Order of two Bloch levels at Γ in a tetragonal lattice with space group P4₂mc

A particle in the infinite continuum has H = −∇² + V, with

V = −0.6 C₁ + 0.4 C₂ − 0.3 C₃
C₁ = cos x + cos y
C₂ = cos x cos z − cos y cos z
C₃ = sin 2z

The coordinates are the phases bᵢ·r of the cell's reciprocal basis, so ∇² = ∂x² + ∂y² + 0.75∂z², with energies in units of ħ²b₁²/2m. Reciprocal vectors G = (h, j, l) have integer entries, and |G|² = h² + j² + 0.75l².

At Bloch vector k = (0, 0, 0), sector A is even under (x, y, z) → (x, −y, z), and odd under (−x, y, z). Sector B is even under (−y, −x, z + π) and (x, −y, z). Bound their lowest levels, E_A and E_B, and Δ = E_B − E_A.

Bounds are rounded outwards (lower ones down, upper ones up). Percentages, and bounds on Δ for this V, come from the printed numbers.

Term by term V ≥ −(0.6×2 + 0.4×2 + 0.3×1) = −2.3, and subdividing the cell proves V ≥ v = −1.51.

Sector A has symmetrized waves of kinetic energy 1, 1.75, 1.75, …, of which twelve are needed.

function | kinetic energy t | mean square
f₁ = sin x | 1 | 1/2
f₂ = sin x cos z | 1.75 | 1/4
f₃ = sin x cos y | 2 | 1/4
f₄ = sin x cos y cos z | 2.75 | 1/8
f₅ = sin 2x | 4 | 1/2
f₆ = sin x sin 2z | 4 | 1/4
f₇ = sin 2x cos z | 4.75 | 1/4
f₈ = sin 2x cos y | 5 | 1/4
f₉ = sin x cos 2y | 5 | 1/4
f₁₀ = sin x cos y sin 2z | 5 | 1/8
f₁₁ = sin 2x cos y cos z | 5.75 | 1/8
f₁₂ = sin x cos 2y cos z | 5.75 | 1/8

C₁f₁ = f₃ + (1/2) f₅
C₂f₁ = −f₄ + (1/2) f₇
C₃f₁ = f₆
Vf₁ = −0.6 f₃ − 0.4 f₄ − 0.3 f₅ − 0.3 f₆ + 0.2 f₇
C₁f₃ = (1/2) f₁ + (1/2) f₈ + (1/2) f₉
C₂f₃ = −(1/2) f₂ + (1/2) f₁₁ − (1/2) f₁₂
C₃f₃ = f₁₀
Vf₃ = −0.3 f₁ − 0.2 f₂ − 0.3 f₈ − 0.3 f₉ − 0.3 f₁₀ + 0.2 f₁₁ − 0.2 f₁₂

So f₁ has energy θ = 1, and squared couplings (after normalization) w₃ = 0.6²/2 = 0.18, w₄ = 0.4²/4 = 0.04, w₅ = 0.3² = 0.09, w₆ = 0.3²/2 = 0.045 and w₇ = 0.2²/2 = 0.02. Orthogonal to f₁ and f₃, H ≥ t + v ≥ 1.75 − 1.51 = 0.24. So E = 0.212 is a lower bound if the Schur complement of H − E on f₁ and f₃ is nonnegative. Each other function lowers that by at most the product of its couplings over t + v − E, which leaves 1/2 × [[a, b], [b, c]], with
a = 0.788 − 0.04/1.028 − 0.135/2.278 − 0.02/3.028 ≥ 0.6832
c = 0.894 − 0.02/0.028 − 0.1125/3.278 − 0.02/4.028 ≥ 0.1404
b = −0.3
As a > 0 and ac ≥ b², E_A ≥ 0.212. From above, f₁ + u f₃ has energy (1 − 0.6 u + u²)/(1 + 0.5 u²), and u = 0.52 gives E_A ≤ 0.845.

Sector B starts at t = 0, 1, 1.75, …, of which eight are needed.

function | t | mean square
g₁ = 1 | 0 | 1
g₂ = cos x + cos y | 1 | 1
g₃ = cos x cos z − cos y cos z | 1.75 | 1/2
g₄ = cos x cos y | 2 | 1/4
g₅ = sin 2z | 3 | 1/2
g₆ = cos 2x + cos 2y | 4 | 1
g₇ = cos x sin 2z + cos y sin 2z | 4 | 1/2
g₈ = cos 2x cos z − cos 2y cos z | 4.75 | 1/2

C₁g₁ = g₂
C₂g₁ = g₃
C₃g₁ = g₅
Vg₁ = −0.6 g₂ + 0.4 g₃ − 0.3 g₅
C₁g₂ = g₁ + 2 g₄ + (1/2) g₆
C₂g₂ = (1/2) g₈
C₃g₂ = g₇
Vg₂ = −0.6 g₁ − 1.2 g₄ − 0.3 g₆ − 0.3 g₇ + 0.2 g₈

Here θ = 0, and w₂ = 0.6² = 0.36, w₃ = 0.4²/2 = 0.08 and w₅ = 0.3²/2 = 0.045. Keeping g₁ and g₂, with E = −0.477 below 1.75 − 1.51:
a = 0.477 − 0.08/0.717 − 0.045/1.967 ≥ 0.3425
c = 1.477 − 0.36/0.967 − 0.135/2.967 − 0.02/3.717 ≥ 1.0538
b = −0.6
As a > 0 and ac ≥ b², E_B ≥ −0.477. From above, g₁ + u g₂ has energy (−1.2 u + u²)/(1 + u²), and u = 0.47 gives E_B ≤ −0.281.

So far −1.322 ≤ Δ ≤ −0.493, which already puts B lower. Now let P project on a sector's n functions of least kinetic energy, listed above or not. Ritz's upper bound ignores the rest. Schur's lower bound keeps the couplings to them, but lowers V to −1.51 among them. Aronszajn's lowers W = V + 1.51 ≥ 0 to WP(PWP)⁻¹PW, and also bounds the second level, which Temple's inequality needs.

sector | n | Ritz (upper) | Schur | Aronszajn | Temple | (upper − best lower)/splitting | time
A | 1 | 1.00 | 0.22 | 0.23 | no bound | 69% | 6 ms
A | 3 | 1.00 | 0.19 | 0.32 | −35.96 | 61% | 5 ms
A | 9 | 0.778 | 0.756 | 0.758 | 0.677 | 1.8% | 11 ms
A | 21 | 0.76437 | 0.76375 | 0.76377 | 0.75807 | 0.054% | 8 ms
A | 49 | 0.763872 | 0.763858 | 0.763858 | 0.763642 | 0.0012% | 15 ms
B | 1 | 0.00 | −0.94 | −0.77 | −6.03 | 69% | 4 ms
B | 4 | −0.313 | −0.415 | −0.388 | −0.482 | 6.7% | 4 ms
B | 10 | −0.3544 | −0.3588 | −0.3585 | −0.3676 | 0.37% | 4 ms
B | 24 | −0.357450 | −0.357506 | −0.357505 | −0.357846 | 0.0049% | 5 ms
B | 56 | −0.35749826 | −0.35749833 | −0.35749833 | −0.35749904 | 6.2×10⁻⁶% | 11 ms

Hence −1.12137033 ≤ Δ ≤ −1.12135626, and B is lower. Among all the levels at this k (uncertified), E_A is shared by bands 4 and 5 and E_B is band 1.

First-order perturbation theory gives Δ = −1. Second order gives 1 − 0.18/1 − 0.04/1.75 − 0.135/3 − 0.02/3.75 ≈ 0.7468 for A, which is provably too low, by about 1.5% of |Δ|. For B it gives 0 − 0.36/1 − 0.08/1.75 − 0.045/3 ≈ −0.4207, which is provably too low, by about 5.6% of |Δ|.

By Hellmann–Feynman, ⟨C⟩ is a level's slope in that term's amplitude. Every term has mean 0 in f₁ and g₁. The means in the converged states are uncertified, and the last column is proved.

term | mean in state A | in state B | Δ without the term
C₁ | 0.58 | 0.90 | [−1.02, −1.01]
C₂ | −0.16 | −0.13 | [−1.13, −1.12]
C₃ | 0.10 | 0.10 | [−1.13, −1.12]